Intermediate Hamiltonians for the Hellmann pseudopotential

In the continuum in three dimensions, H = −½∇² + V(r) in atomic units, with V(r) = −1/r + 20e^(−0.1r)/r. Bound the lowest level E with ℓ = 0 and with ℓ = 1, by splitting off a solvable Coulomb Hamiltonian H₀ and projecting the rest on N functions. Errors, in brackets, are relative to the binding energy.

Bounds are rounded outwards (lower ones down, upper ones up), and the Sturmians' κ and Z in the safe direction. Errors come from the printed numbers.

Write H = H₀ + W with W > 0. By Cauchy–Schwarz, W ≥ Σ|i⟩(B⁻¹)ᵢⱼ⟨j| for any N functions, where Bᵢⱼ = ⟨i|1/W|j⟩. Bazley takes H₀'s lowest eigenstates, so the levels are bounded below by those of an N×N matrix, but capped at the first level of H₀ that is left out. Ritz's upper bound uses ⟨i|W|j⟩ in place of B⁻¹. Integrals and eigenvalues are enclosed in interval arithmetic, and errors are measured from the middle of a validated node count's interval. The tables give that matrix's lowest eigenvalue (the lower end of its enclosure), the cap, and the resulting bounds.

For ℓ = 0, −0.0146416 < E < −0.0146415, and the next level is between −0.010701 and −0.010700. The base potential −1.05/r leaves W = 0.05/r + 20e^(−0.1r)/r. H₀'s levels begin −0.55125, −441/3200 and −49/800, and its first two reduced radial functions are r e^(−21r/20) and (1 − 21r/40)r e^(−21r/40). In the first, ⟨1/W⟩ ≈ 0.0865562, whose inverse 11.5532 replaces ⟨W⟩ = 928641/48400 ≈ 19.1868. For N = 2, with normalized functions, B ≈ [[0.0865562, −0.0437863], [−0.0437863, 0.569785]] and B⁻¹ ≈ [[12.0205, 0.923739], [0.923739, 1.82603]].
N | matrix's lowest | cap | lower | Ritz | lower, next level
1 | 11.00 | −441/3200 | −0.138 (843%) | 18.7 (128000%) | −0.138 (1190%)
2 | 1.602 | −49/800 | −0.0613 (319%) | 2.42 (16600%) | −0.0613 (473%)
3 | 0.2642 | −441/12800 | −0.0345 (136%) | 0.478 (3360%) | −0.0345 (222%)
4 | 0.01967 | −0.02205 | −0.0221 (51%) | 0.0764 (622%) | −0.0221 (107%)
6 | −0.0147113 | −9/800 | −0.014712 (0.48%) | −0.01446 (1.2%) | −0.01125 (5.1%)
The cap sets the lower bound on E at N = 1, 2, 3 and 4.

The deeper base −1.2/r, tuned for N = 6, has the levels −0.72, −0.18 and −0.08. In its lowest state, ⟨1/W⟩ ≈ 0.0732246, whose inverse 13.6566 replaces ⟨W⟩ = 22.3584. For N = 2, with normalized functions, B ≈ [[0.0732246, −0.0355930], [−0.0355930, 0.449319]] and B⁻¹ ≈ [[14.2035, 1.12514], [1.12514, 2.31472]].
N | matrix's lowest | cap | lower | Ritz | lower, next level
1 | 12.94 | −0.18 | −0.180 (1130%) | 21.7 (148000%) | −0.180 (1580%)
2 | 2.024 | −0.08 | −0.0800 (446%) | 2.94 (20200%) | −0.0800 (648%)
3 | 0.3895 | −0.045 | −0.0450 (207%) | 0.638 (4460%) | −0.0450 (321%)
4 | 0.05238 | −0.0288 | −0.0288 (97%) | 0.125 (954%) | −0.0288 (169%)
6 | −0.0146727 | −18/1225 | −0.014694 (0.36%) | −0.0131 (11%) | −0.0147 (37%)
The cap sets the lower bound on E at N = 1, 2, 3, 4 and 6.

Bound Coulomb states are not complete, but the Sturmians Sₙ, which are r e^(−κr) times Laguerre polynomials orthonormal in the weight 1/r, are. With a base −Z/r, they make H₀ + ½κ² diagonal, with entries κ(n + 1) − Z for n = 0, 1, …. Projecting W on Sₙ/r then proves E ≥ −½κ² if that diagonal plus B⁻¹ is positive, and no omitted entry is negative. Any Z ≥ 1 keeps W positive, and Z is taken about as large as the omitted entries allow. The Ritz column uses its own κ, at which −½κ² is its result. For N = 1, κ = 0.525 and Z = 1.05 give the entries −0.525 and 0, and B⁻¹ ≈ 16.4230 lifts the first to 16. For N = 2, κ = 0.35 and Z = 1.05 give the entries −0.7, −0.35 and 0. Then B ≈ [[0.0678115, −0.0159033], [−0.0159033, 0.0958574]], and the sum [[14.6438, 2.54562], [2.54562, 10.5045]] has determinant 150.
N | κ | Z | lower | Sturmian Ritz | time
1 | 0.525 | 1.05 | −0.138 (843%) | none found | 40 ms
2 | 0.35 | 1.05 | −0.0613 (319%) | −0.0014 (90%) | 0.1 s
3 | 0.263 | 1.05 | −0.0346 (136%) | −0.0044 (70%) | 0.2 s
4 | 0.21 | 1.05 | −0.0221 (51%) | −0.0084 (43%) | 0.3 s
6 | 0.171195 | 1.19 | −0.014654 (0.085%) | −0.01411 (3.6%) | 0.6 s
From below, six Sturmians beat the best result with six bound states.

For ℓ = 1, −0.014274254 < E < −0.014274253, and the next level is between −0.010447 and −0.010446. With the base −1.05/r, H₀'s levels begin −441/3200, −49/800 and −441/12800, and its first two reduced radial functions are r²e^(−21r/40) and (1 − 7r/40)r²e^(−7r/20). In the first, ⟨1/W⟩ ≈ 0.431951, whose inverse 2.31508 replaces ⟨W⟩ ≈ 3.66172. For N = 2, with normalized functions, B ≈ [[0.431951, −0.306895], [−0.306895, 2.54242]] and B⁻¹ ≈ [[2.53225, 0.305667], [0.305667, 0.430223]].
N | matrix's lowest | cap | lower | Ritz | lower, next level
1 | 2.177 | −49/800 | −0.0613 (329%) | 3.53 (24800%) | −0.0613 (487%)
2 | 0.3238 | −441/12800 | −0.0345 (142%) | 0.599 (4300%) | −0.0345 (230%)
3 | 0.02721 | −0.02205 | −0.0221 (55%) | 0.096 (773%) | −0.0221 (112%)
4 | −0.01306 | −49/3200 | −0.0154 (7.9%) | −0.0004 (97%) | −0.0154 (47%)
6 | −0.0143616 | −441/51200 | −0.014362 (0.61%) | −0.01415 (0.87%) | −0.01060 (1.5%)
The cap sets the lower bound on E at N = 1, 2, 3 and 4.

The deeper base −1.3/r, tuned for N = 6, has the levels −0.21125, −169/1800 and −169/3200. In its lowest state, ⟨1/W⟩ ≈ 0.303207, whose inverse 3.29808 replaces ⟨W⟩ = 9469603/1920800 ≈ 4.93003. For N = 2, with normalized functions, B ≈ [[0.3032069, −0.1880792], [−0.1880792, 1.465696]] and B⁻¹ ≈ [[3.58330, 0.459812], [0.459812, 0.741273]].
N | matrix's lowest | cap | lower | Ritz | lower, next level
1 | 3.087 | −169/1800 | −0.0939 (558%) | 4.72 (33200%) | −0.0939 (799%)
2 | 0.5719 | −169/3200 | −0.0529 (271%) | 0.918 (6530%) | −0.0529 (406%)
3 | 0.0934 | −0.0338 | −0.0338 (137%) | 0.192 (1450%) | −0.0338 (224%)
4 | 0.00028 | −169/7200 | −0.0235 (65%) | 0.0238 (267%) | −0.0235 (125%)
6 | −0.014274998 | −169/12800 | −0.01427500 (0.0052%) | −0.0142696 (0.033%) | −0.0133 (27%)
The cap sets the lower bound on E at N = 1, 2, 3 and 4.

With Sturmians, the entries are κ(n + 2) − Z. For N = 1, κ = 0.35 and Z = 1.05 give the entries −0.35 and 0, and B⁻¹ ≈ 10.8514 lifts the first to 11. For N = 2, κ = 0.263 and Z = 1.05 give the entries −0.524, −0.261 and 0.002. Then B ≈ [[0.1153801, −0.05354627], [−0.05354627, 0.1994255]], and the sum [[9.37672, 2.65837], [2.65837, 5.46718]] has determinant 44.
N | κ | Z | lower | Sturmian Ritz | time
1 | 0.35 | 1.05 | −0.0613 (329%) | none found | 50 ms
2 | 0.263 | 1.05 | −0.0346 (142%) | −0.0037 (74%) | 0.2 s
3 | 0.21 | 1.05 | −0.0221 (55%) | −0.0076 (47%) | 0.3 s
4 | 0.175 | 1.05 | −0.0154 (7.9%) | −0.0114 (20%) | 0.4 s
6 | 0.168978 | 1.35 | −0.0142768 (0.018%) | −0.014255 (0.13%) | 1.3 s
From below, these Sturmians don't beat the best result with six bound states.